Charge transfer with four strictly correlated electrons on 11 sites of a square lattice

A finite lattice model has four electrons, at most one per site. The sites are A (1,0), B (1,1), C (2,1), D (0,2), E (1,2), F (2,2), G (1,3), H (2,3), J (3,3), K (1,4), L (2,4):

    A
    B C
  D E F
    G H J
    K L

The Coulomb pair energy 120/r is rounded to w = 120, 85, 60, 54, 42, 40, 38, 33, 30, 29 at squared distances r² = 1, 2, 4, 5, 8, 9, 10, 13, 16, 17. For 0 ≤ x ≤ 0.7 the mean occupations are ρ = A x, B 0.2, C 0.2, D 0.3, E 0.3, F 0.3, G 0.4, H 0.4, J 0.7 − x, K 0.6, L 0.6. A plan is a mixture of configurations (lists of occupied sites) with these means, and V(x) is the least mean repulsion of any plan.

The pair energies are
    B   C  D   E   F   G   H   J   K   L
A 120  85 54  60  54  40  38  33  30  29
B     120 85 120  85  60  54  42  40  38
C         54  85 120  54  60  54  38  40
D            120  60  85  54  38  54  42
E                120 120  85  54  60  54
F                     85 120  85  54  60
G                        120  60 120  85
H                            120  85 120
J                                 54  85
K                                    120

Lower bounds. For a potential u on the sites, let c be the least of repulsion minus summed u over the 330 configurations. Averaging over a plan gives V(x) ≥ c + Σ u_i ρ_i(x), a line of slope u_A − u_J. Each u below is optimal at the stated x, and a configuration that attains c is in brackets.
1. At x = 0, u = (0, 39, 47, 64, 117, 129, 154, 189, 107, 127, 152) has c = 353 − 435 = −82 (AFGL) and Σuρ = 489.7 − 107x, so V ≥ 407.7 − 107x.
2. At x = 0.7, u = (0, 57, 30, 27, 70, 50, 81, 87, 10, 61, 82) has c = 333 − 193 = 140 (ACGL) and Σuρ = 221.5 − 10x, so V ≥ 361.5 − 10x.
3. Lines 1 and 2 cross at x ≈ 0.48, where u = (0, 38, 44, 57, 114, 94, 131, 140, 73, 111, 135) has c = 358 − 365 = −7 (AEHK) and Σuρ = 403 − 73x, so V ≥ 396 − 73x.
4. Lines 1 and 3 cross at x ≈ 0.34, where u = (0, 38, 45, 63, 121, 121, 146, 176, 100, 120, 145) has c = 358 − 417 = −59 (AEHK) and Σuρ = 465.9 − 100x, so V ≥ 406.9 − 100x.
5. Lines 2 and 3 cross at x ≈ 0.55, where u = (0, 57, 30, 57, 100, 80, 111, 117, 40, 91, 112) has c = 299 − 249 = 50 (ADFL) and Σuρ = 329.5 − 40x, so V ≥ 379.5 − 40x.
6. Lines 1 and 4 cross at x ≈ 0.11, where u = (0, 38, 46, 63, 121, 122, 147, 177, 101, 121, 146) has c = 353 − 415 = −62 (AFGL) and Σuρ = 469.1 − 101x, so V ≥ 407.1 − 101x.
7. Lines 3 and 4 cross at x ≈ 0.40, where u = (0, 38, 45, 58, 116, 96, 133, 142, 75, 112, 136) has c = 358 − 370 = −12 (AEHK) and Σuρ = 408.9 − 75x, so V ≥ 396.9 − 75x.

Upper bounds. At both ends, and wherever the highest line changes, a plan attains it:
x = 0: 0.3 EHJK + 0.2 BGJL + 0.2 DFKL + 0.1 CDHK + 0.1 CGJL + 0.1 FGJL costs 0.3·458 + 0.2·370 + 0.2·390 + 0.1·345 + 0.1·378 + 0.1·460 = 407.7.
Lines 1 and 6, x = 0.6/6 = 0.1: 0.3 EHJK + 0.2 BGJL + 0.2 DFKL + 0.1 AFGL + 0.1 CDHK + 0.1 CGJL costs 0.3·458 + 0.2·370 + 0.2·390 + 0.1·353 + 0.1·345 + 0.1·378 = 397.
Lines 6 and 4, x = 0.2: 0.2 AFGL + 0.2 BGJL + 0.2 CDHK + 0.2 EHJK + 0.1 DFKL + 0.1 EJKL costs 0.2·353 + 0.2·370 + 0.2·345 + 0.2·458 + 0.1·390 + 0.1·427 = 386.9.
Lines 4 and 7, x = 10/25 = 0.4: 0.2 AEHK + 0.2 AFGL + 0.2 BGJL + 0.2 CDHK + 0.1 DFKL + 0.1 EJKL costs 0.2·358 + 0.2·353 + 0.2·370 + 0.2·345 + 0.1·390 + 0.1·427 = 366.9.
Lines 7 and 3, x = 0.9/2 = 0.45: 0.25 AEHK + 0.2 BGJL + 0.15 AFGL + 0.15 CDHK + 0.15 DFKL + 0.05 AGJL + 0.05 CEKL costs 0.25·358 + 0.2·370 + 0.15·353 + 0.15·345 + 0.15·390 + 0.05·332 + 0.05·397 = 363.15.
Lines 3 and 5, x = 16.5/33 = 0.5: 0.2 AEHK + 0.2 AFGL + 0.2 BGJL + 0.2 CDHK + 0.1 AEKL + 0.1 DFKL costs 0.2·358 + 0.2·353 + 0.2·370 + 0.2·345 + 0.1·353 + 0.1·390 = 359.5.
Lines 5 and 2, x = 18/30 = 0.6: 0.3 AFGL + 0.2 AEKL + 0.2 CDHK + 0.1 AEHK + 0.1 BDHK + 0.1 BGJL costs 0.3·353 + 0.2·353 + 0.2·345 + 0.1·358 + 0.1·372 + 0.1·370 = 355.5.
x = 0.7: 0.3 AFGL + 0.2 AEKL + 0.2 BDHK + 0.1 ACGL + 0.1 AEHK + 0.1 CDHK costs 0.3·353 + 0.2·353 + 0.2·372 + 0.1·333 + 0.1·358 + 0.1·345 = 354.5.
Mixing neighbouring plans attains it in between, so V is exact throughout. Its greatest sag below its end-to-end chord is 10.4, and relative to that the largest gap was 43% with 2 lines, 15% with 3 or 4 and 0.89% with 5 or 6.

At a kink two potentials are optimal, so their difference stops a combination of counts n from fluctuating:
x | slope | in every optimal plan
0.1 | −107 → −101 | 10n(E) + 6n(A) + 5n(BCD) − n(FG) − 6n(H) = 4
0.2 | −101 → −100 | n(ABDE) = 1
0.4 | −100 → −75 | 34n(H) + 25n(FJ) + 13n(G) + 9n(L) + 8n(K) + 5n(DE) = 47, and also n(FHJ) = 1
0.45 | −75 → −73 | 2n(AB) + n(CDKL) = 3
0.5 | −73 → −40 | 33n(B) + 14n(AD) − 6n(GK) − 9n(HL) − 19n(J) = −1, and also n(ABD) = 1
0.6 | −40 → −10 | n(ABC) = 1
For any bias b between −73 and −40, V(x) − bx is least at x = 0.5.